Glauber dynamics of a lattice gas on the square lattice with diagonals

Every site of the square lattice with diagonals (each site has 4 axial bonds and 4 diagonal bonds) has a particle (●) or none (○). A configuration's weight has a factor 3/2 per bond with both ends occupied and 1/8 per particle. At rate 1 each site is redrawn given the rest. Bound the generator's least nonzero decay rate Δ, for all large periodic systems whose sides are multiples of 6 cells.

All bounds and ranges are rounded outwards (lower limits down, upper ones up). The percentage width comes from the printed bounds.

Dobrushin's bound. A one-site difference between two coupled copies heals at rate 1. It spreads to a neighbour no faster than its influence, the total variation by which it changes that neighbour's law. So Δ ≥ 1 − Σ influence. Throughout, outside neighbours are treated as independent, even if shared or adjacent, which only adds cases. A site's law, as one neighbour (the partner) changes, with one row for each value of its odds:
other neighbours | odds ●:○ without the partner | P(●) if the partner is ●, ○ | influence (decimals rounded up)
axial bond:
axial ●●●, diagonal ●●●● | 2187:1024 | 6561/8609, 2187/3211 | 0.0811
axial ●●●, diagonal ●●●○ | 729:512 | 2187/3211, 729/1241 | 0.0937
axial ●●●, diagonal ●●○○ | 243:256 | 729/1241, 243/499 | 0.1005
axial ●●●, diagonal ●○○○ | 81:128 | 243/499, 81/209 | 0.0995
axial ●●●, diagonal ○○○○ | 27:64 | 81/209, 27/91 | 0.0909
axial ●●○, diagonal ○○○○ | 9:32 | 27/91, 9/41 | 288/3731
axial ●○○, diagonal ○○○○ | 3:16 | 9/41, 3/19 | 48/779
axial ○○○, diagonal ○○○○ | 1:8 | 3/19, 1/9 | 8/171
diagonal bond:
axial ●●●●, diagonal ●●● | 2187:1024 | 6561/8609, 2187/3211 | 0.0811
axial ●●●●, diagonal ●●○ | 729:512 | 2187/3211, 729/1241 | 0.0937
axial ●●●●, diagonal ●○○ | 243:256 | 729/1241, 243/499 | 0.1005
axial ●●●●, diagonal ○○○ | 81:128 | 243/499, 81/209 | 0.0995
axial ●●●○, diagonal ○○○ | 27:64 | 81/209, 27/91 | 0.0909
axial ●●○○, diagonal ○○○ | 9:32 | 27/91, 9/41 | 288/3731
axial ●○○○, diagonal ○○○ | 3:16 | 9/41, 3/19 | 48/779
axial ○○○○, diagonal ○○○ | 1:8 | 3/19, 1/9 | 8/171
With the largest influences rounded up, 1 − (4·0.1005 + 4·0.1005) gives Δ ≥ 0.196.

Pairs. Minus the generator is a sum H of projectors hₓ = 1 − (conditional average over site x), which commute unless adjacent, so H² ≥ H + Σ{h,h′} over bonds. Also {h,h′} ≥ −c(h + h′), with c the two sites' maximal correlation given the rest. The largest distinct values:
bond | their odds without each other | joint weights | c²
axial | 243:256, 243:256 | [[177147,124416], [124416,131072]] | 0.0101
diagonal | 243:256, 243:256 | [[177147,124416], [124416,131072]] | 0.0101
So the largest c on each bond equals the largest influence, and this gains nothing on Dobrushin.

The coefficient of h may depend on the other sites, which h leaves alone. An exact check shows {h,h′} + ah + a′h′ ≥ 0 with these a, listed by the site's odds without its partner, for partner ●, ○:
axial bond: 2187:1024 → 0.089, 0.202; 729:512 → 0.073, 0.185; 243:256 → 0.057, 0.168; 81:128 → 0.041, 0.151; 27:64 → 0.026, 0.134; 9:32 → 0.014, 0.117; 3:16 → 0.005, 0.102; 1:8 → 0, 0.089
diagonal bond: 2187:1024 → 0.089, 0.202; 729:512 → 0.073, 0.185; 243:256 → 0.057, 0.168; 81:128 → 0.041, 0.151; 27:64 → 0.026, 0.134; 9:32 → 0.014, 0.117; 3:16 → 0.005, 0.102; 1:8 → 0, 0.089
Over its bonds, a site's a add up, for example, to 0.168 + 3·0.041 + 2·0.168 + 2·0.041 = 0.709 amid axial ●●●○, diagonal ●●○○; 2·0.168 + 2·0.041 + 0.168 + 3·0.041 = 0.709 amid axial ●●○○, diagonal ●●●○; 2·0.151 + 2·0.026 + 2·0.151 + 2·0.026 = 0.708 amid axial ●●○○, diagonal ●●○○; 0.151 + 3·0.026 + 3·0.151 + 0.026 = 0.708 amid axial ●●●○, diagonal ●○○○; 4·0.026 + 4·0.151 = 0.708 amid axial ●●●●, diagonal ○○○○; 3·0.151 + 0.026 + 0.151 + 3·0.026 = 0.708 amid axial ●○○○, diagonal ●●●○; 4·0.151 + 4·0.026 = 0.708 amid axial ○○○○, diagonal ●●●●; 4·0.102 + 3·0.102 + 0 = 0.714 amid axial ○○○○, diagonal ●○○○. The largest possible sum is 0.714, so Δ ≥ 0.286.

Clusters. A semidefinite program shares the products in H² among the bonds and the connected sets of k sites, so that each set's Σb{h,h′} + Σah is ≥ 0 for every boundary. Then Δ ≥ 1 − Σa, summed over the sets that contain a site.
k | shapes | boundary cases | Δ ≥ (each a constant) | Δ ≥ (each a depends on the neighbours) | unknowns in the latter | seconds
2 | 2 | 72 | 0.196 | 0.292 | 32 | 0.06
3 | 4 | 1220 | 0.200 | 0.311 | 224 | 2
Without the positive products of non-neighbours, k = 3 gives 0.306.

Upper bound. Δ ≤ ⟨H²⟩/⟨H⟩ for any test function. Take Σεₓuₓ, with u = 1, 0 on ●, ○ and ε of one sign. With dₓ = hₓuₓ, the ratio is 1 + 2Σ_bonds Re(ε*ε′)⟨dd′⟩/Σ_sites |ε|²⟨d²⟩. Each average lies between its extremes over all boundary conditions of a surrounding patch:
patch | ⟨d²⟩ | ⟨dd′⟩ axial | ⟨dd′⟩ diagonal | Δ ≤
14 sites (0.07 s) | 0.143 to 0.217 | −0.0199 to −0.0093 | −0.0199 to −0.0092 | 0.659
20 sites (1 s) | 0.149 to 0.201 | −0.0178 to −0.0099 | −0.0181 to −0.0097 | 0.610
Per cell, the last is 1 + (−4·0.0099 − 4·0.0097)/(0.201). So 0.311 ≤ Δ ≤ 0.610, a width of 49% of the upper bound.